The electron repulsion of the pentadienyl anion from density matrices under an energy cap

The pentadienyl anion, C₅H₇⁻, is the planar all-trans zigzag CH₂–CH–CH–CH–CH₂, numbered 1 to 5 in that order. Its chain bonds lie in the yz plane at ±30° to +y, with the even atoms towards +z, and all its angles are 120°. Its bonds, and their symmetric copies, are C1–C2 = 1.39, C2–C3 = 1.43 and C–H = 1.09 Å. Ĥ is the Coulomb Hamiltonian of 6 π electrons (32 more are frozen) in 5 orbitals: π₁² π₂² π₃² of Hartree–Fock (RHF) in cc-pVDZ, and the 2 virtual π combinations closest to the STO-3G space. Its rounded integrals define a finite-basis problem, not the continuum one. Energies are in mEh, with totals counted from E(RHF) = −193.325 Eh. The Fock levels are π₁ −247 (31% on C3), π₂ −162 (29% each on C1 and C5), π₃ −9 (39% on C3), π₄ 455 (29% each on C2 and C4) and π₅ 594 (30% on C3). Percentages are uncertified weights of orbitals on atoms and, below, of vectors in excitations i → a of the RHF determinant (only the largest are listed).

ψ is the lowest of 28 ¹A₁ states (in C₂v), and A is the electron repulsion, Σ1/r_ij over pairs of the 6 active electrons (in Eh). Operators are projected on these states. Enclose ⟨A⟩ in ψ by semidefinite programs over the 106 elements of the one- and two-electron density matrices, given the electron number N, the spin S and an upper bound U on the energy. Bounds are rounded outwards. Widths are taken from the printed bounds; other table entries, intermediate steps and diagnostics use unrounded values.

On the ¹A₁ states, verified factorizations give A₋ = 3.53 ≤ A ≤ A₊ = 5.2. Every state has ⟨O†O⟩ ≥ 0 for O ~ aa (D), a†a† (Q) and a†a (G), and ⟨O†O + OO†⟩ ≥ 0 for aaa (T1) and a†aa (T2). For O ~ a†a that keep its spin and spatial symmetry, the eigenstate ψ also obeys 4 Brillouin equations ⟨[Ĥ, O]⟩ = 0 (B) and, being the lowest, stability, ⟨[O†, [Ĥ, O]]⟩ ≥ 0 (St). So ⟨A⟩ lies between the extremes of A over all density matrices that pass these tests and have ⟨Ĥ⟩ ≤ U; no gap is needed. With U = −37.55, from full CI, verified dual solutions give these intervals, whose widths are in units of 0.0470, the distance from RHF's 3.7097 to the uncertified true 3.6627:
conditions | largest block | seconds | energy ≥ | ⟨A⟩ | width
D and occupations ≤ 2 | 9 | 0.16 | −1211 | [1.92, 3.84] | 41
DQ | 9 | 0.18 | −59 | [3.54, 3.73] | 4.0
DQG | 13 | 0.30 | −41.0 | [3.626, 3.688] | 1.3
DQG + B | 13 | 0.30 | −41.0 | [3.640, 3.671] | 0.66
DQG + T1 + T2 | 63 | 2.0 | −37.559 | [3.6612, 3.6642] | 0.064
DQG + T1 + T2 + B | 63 | 1.9 | −37.559 | [3.6620, 3.6634] | 0.030

B removes 50% of the DQG width. It cannot raise the energy bound, since the relaxed set is closed under orbital rotations. T1 and T2 take the distance from that bound to U from 3.45 to 0.009, for which a square-root law predicts a width of 0.062×√(0.009/3.45) ≈ 0.0032; it is 0.003. Keeping occupations between 0 and 2, DQG + B gives [3.630, 3.672] without D, [3.589, 3.675] without Q and [3.56, 3.69] without G.

On states of this N and S, with the squares O†O sorted by O's spin, the DQG certificates read, with rounded multipliers, A − 3.626 ⪰ 0.00391(U − Ĥ) + squares, whose mean in ψ includes 30% from singlet G, 27% from singlet Q and 26% from triplet G; and 3.688 − A ⪰ 0.00507(U − Ĥ) + squares, whose mean in ψ includes 36% from singlet G, 32% from singlet Q and 20% from triplet G. DQG's extreme one-electron density matrices (uncertified) differ most in:
element | at the minimum | in ψ | at the maximum
π₃–π₅ | −0.070 | 0.003 | 0.065
π₂–π₄ | −0.011 | 0.047 | 0.113
π₅ | 0.056 | 0.035 | 0.035
π₁ | 1.962 | 1.977 | 1.980
The minimum has |⟨[Ĥ, O]⟩| = 81 for the rotation of π₂ into π₄, and a violated doublet T2 condition, led by a†(π₄) a(π₅) a(π₃). The maximum has |⟨[Ĥ, O]⟩| = 85 for the rotation of π₂ into π₄, and a violated doublet T2 condition, led by a†(π₄) a(π₅) a(π₃).

Looser caps give these intervals, beside the extremes over genuine states under the same cap:
cap U | all ¹A₁ states (uncertified) | DQG | DQG + B | DQG + B + St
none | – | [3.51, 5.20] | [3.57, 5.11] | [3.57, 4.44]
0 (RHF) | [3.58, 3.78] | [3.57, 3.79] | [3.60, 3.72] | [3.60, 3.72]
−36.6 (CISD) | [3.648, 3.679] | [3.622, 3.692] | [3.638, 3.674] | [3.638, 3.674]
−37.55 (full CI) | [3.6619, 3.6635] | [3.626, 3.688] | [3.640, 3.671] | [3.640, 3.671]

Under the RHF cap, DQG + B gives a narrower interval than perfect knowledge of which density matrices belong to states would. With no cap, B and St leave 51% of DQG's interval, and B alone 91%. The RHF value, 3.70974, is first excluded by DQG, and DQG + T1 + T2 + B proves that correlation in this space lowers ⟨A⟩ by 0.0463 to 0.0478 Eh.